Thermal correlation of the spin-½ Heisenberg antiferromagnet in a field on the kagome lattice with two types of bond at T = 16

The infinite kagome lattice has sites A, B and C in each cell (x,y). With a bare letter meaning cell 0, the bonds of type 1 are the translates of A–B, A–C and B–C; those of type 2 are the translates of A–B(−1,0), A–C(0,−1) and B–C(1,−1). Each site has Pauli matrices σ = (X, Y, Z), and H is the sum of σᵢ·σⱼ over bonds of type 1, 2 σᵢ·σⱼ over bonds of type 2 and −2 Zᵢ over sites. Bound ⟨Z₁Z₂⟩, where spin 1 is on A and spin 2 is on B(−1,0), in any equilibrium state at temperature T = 16 that has all of H's symmetries.

Bounds are rounded outwards (lower ones down, upper ones up), unless marked "about". Gaps come from the printed numbers.

In equilibrium no local operator a can lower the free energy, which gives the energy–entropy balance ⟨a†[H,a]⟩/T ≥ ⟨a†a⟩ ln(⟨a†a⟩/⟨aa†⟩). The right side is convex, and so at least its tangent (1 + t)⟨a†a⟩ − c⟨aa†⟩ whenever c ≥ eᵗ.

Number the nearby sites 3 = B, 4 = C, 5 = C(0,−1), 6 = A(−1,0), 7 = C(−1,0). Then [H, X₁] = −2iZ₁Y₃ + 2iY₁Z₃ − 2iZ₁Y₄ + 2iY₁Z₄ − 4iZ₁Y₂ + 4iY₁Z₂ − 4iZ₁Y₅ + 4iY₁Z₅ − 4iY₁ and [H, Z₁] = −2iY₁X₃ + 2iX₁Y₃ − 2iY₁X₄ + 2iX₁Y₄ − 4iY₁X₂ + 4iX₁Y₂ − 4iY₁X₅ + 4iX₁Y₅, and so on. Symmetry, with complex conjugation, reduces the averages needed below to m₁ = ⟨Z₁Z₂⟩, m₂ = ⟨X₁X₂⟩, m₃ = ⟨X₁X₃⟩, m₄ = ⟨Z₁Z₃⟩, m₅ = ⟨Z₂Z₃⟩, m₆ = ⟨Z₂Z₄⟩ and m₇ = ⟨Z₁⟩. Each inequality is scaled to whole numbers.

For a lower bound:
The positive operator (1 + Z₂Z₅)(1 + Z₁Z₅) gives 1 + 3m₁ ≥ 0.
So m₁ ≥ −1/3.

For an upper bound:
a = X₂ − X₁Z₂ + iY₁ − iZ₁Y₂ has ⟨a†a⟩ = 4 + 4m₁, ⟨aa†⟩ = 4 − 4m₁ and ⟨a†[H,a]⟩ = −16 − 48m₁ − 32m₂ − 32m₃ − 16m₄ − 8m₅ − 8m₆, and with t = 1/2, c = 5/3 gives −2 − 94m₁ − 12m₂ − 12m₃ − 6m₄ − 3m₅ − 3m₆ ≥ 0.
a = X₂ + X₁ − iY₁Z₂ − iZ₁Y₂ has ⟨a†a⟩ = 4 + 4m₁, ⟨aa†⟩ = 4 − 4m₁ + 8m₂ and ⟨a†[H,a]⟩ = −32m₁ − 32m₂ − 32m₃ − 16m₄ − 8m₅ − 8m₆ + 32m₇, and with t = 1, c = 11/4 gives 6 − 42m₁ + 40m₂ − 4m₃ − 2m₄ − m₅ − m₆ + 4m₇ ≥ 0.
The positive operator (1 + Z₂Z₄)(1 + Z₁Z₄) gives 1 + m₁ + m₄ + m₆ ≥ 0.
The positive operator (1 + Z₂Z₃)(1 + Z₁Z₃) gives 1 + m₁ + m₄ + m₅ ≥ 0.
Added with weights 7, 2, 22, 22, these make 42 − 698m₁ − 4m₂ − 92m₃ − 2m₄ − m₅ − m₆ + 8m₇ ≥ 0. As no m exceeds 1 in size, m₁ ≤ 75/349, about 0.215.

Imposing this for every a on k connected sites, at 12 equally spaced t up to ±0.6875, with stationarity and positive density matrices on k + 1 sites, is a semidefinite program. Gaps are relative to the size of the last interval's midpoint, −0.105.
k | shapes of k sites | unknown averages | m₁ ≥ | m₁ ≤ | gap | time
1 | 1 | 5 | −1.000 | 0.918 | 1827% | 0.06 s
2 | 2 | 21 | −0.271 | −0.032 | 228% | 0.2 s
3 | 4 | 151 | −0.146 | −0.064 | 78% | 8 s

At k = 3, the range is [−0.334, 1.000] without the balance inequalities, [−0.268, −0.053] with only the negative t, [−0.148, −0.055] with only the positive t, and [−0.152, −0.062] with four t up to ±0.5625. Leaving out stationarity changes neither end by as much as 0.001. At other temperatures, with the t spaced to suit, it is [−0.032, −0.027] at T = 64, [−0.066, −0.047] at T = 32, [−0.266, −0.055] at T = 8 and [−0.324, −0.032] at T = 4.